Temple and Schur bounds for Cr₄ as a cubane

All 4 sites are Cr³⁺ (s = 3/2). H = Σ J Sᵢ·Sⱼ over 6 bonds (model values, cm⁻¹):
J = 7 on 1–4
J = 6 on 1–2, 1–3, 2–3, 2–4
J = 4 on 3–4
Bound E(S), the lowest energy of total spin S, and find the ground state's spin.

Bounds are rounded outwards (lower ones down, upper ones up), and the terms of Schur's sum are rounded up. Errors and differences come from the printed numbers.

With S(…) summing spins, H is H₀ = 4 S₃·S₄ + 6 S₁·S(3,4) + 6 S(1,3,4)·S₂ plus V = S₁·S₄. If S(3,4) and S(1,3,4) have spins a and b, H₀ has Kambe's levels ε = −a(a+1) + 3 S(S+1) − 37.5. Also S₁·S₄ ≥ −(3/2)×(3/2 + 1) = −3.75.

By Weyl, a sector's nth level is at least its nth ε − 3.75; ρ is this bound for n = 2. Its first Kambe state has ⟨H⟩ = η ≥ E, where each bond of V adds J × projection factors × the dot product of the groups it joins. V's squared elements w to other states follow from 6j symbols, and only nonzero ones are listed. Temple gives E ≥ η − Σw/(ρ − η) if η < ρ. The Schur complement gives E ≥ L if L < ρ and Σ w/(ε − 3.75 − L) ≤ η − L.

S = 0, 4 multiplets: (a, b) = (3, 3/2) at ε = −49.5, (2, 3/2) at −43.5, (1, 3/2) at −39.5, (0, 3/2) at −37.5.
  η = −49.5 + 1×(1/2)×(−6) = −52.5, and ρ = −47.25.
  To (2, 3/2) at −43.5: w = 63/80 = 0.7875
  Temple: E ≥ −52.5 − 0.7875/5.25 ≥ −52.650.
  Schur: L = −52.646 works, as 0.7875/5.396 ≤ 0.146 ≤ 0.146.

S = 1, 9 multiplets: (a, b) = (3, 3/2) at ε = −43.5, (3, 5/2) at −43.5, (2, 1/2) at −37.5, (2, 3/2) at −37.5, …
  η = −43.5 + 1×(1/2)×(−6) = −46.5. The lowest ε is degenerate, so Weyl's E ≥ −47.25 stands.

Diagonalization certifies −52.606260 ≤ E(0) ≤ −52.606259. Errors from that upper end, relative to η − E ≈ −52.5 + 52.606259 = 0.106259, with Schur and Ritz keeping the lowest Kambe states exactly:
  Weyl: ≥ −53.25 (606%)
  Temple: ≥ −52.650 (41%)
  1 state: ≥ −52.646 (37%), ≤ −52.5 (100%)
  2 states: ≥ −52.60714 (0.83%), ≤ −52.6035 (2.6%)
  3 states: ≥ −52.606284 (0.024%), ≤ −52.606192 (0.063%)
Second-order perturbation theory, −52.5 − 0.7875/6 ≈ −52.631, is too low by 23% of η − E.

For other spins Weyl gives E(2) ≥ −35.25 from (3, 3/2), E(3) ≥ −17.25 from (3, 3/2), E(4) ≥ 6.75 from (3, 5/2), and no less for the rest. So S = 0 is lowest, by between −47.25 + 52.606259 = 5.356259 and −46.5 + 52.60626 = 6.10626 cm⁻¹.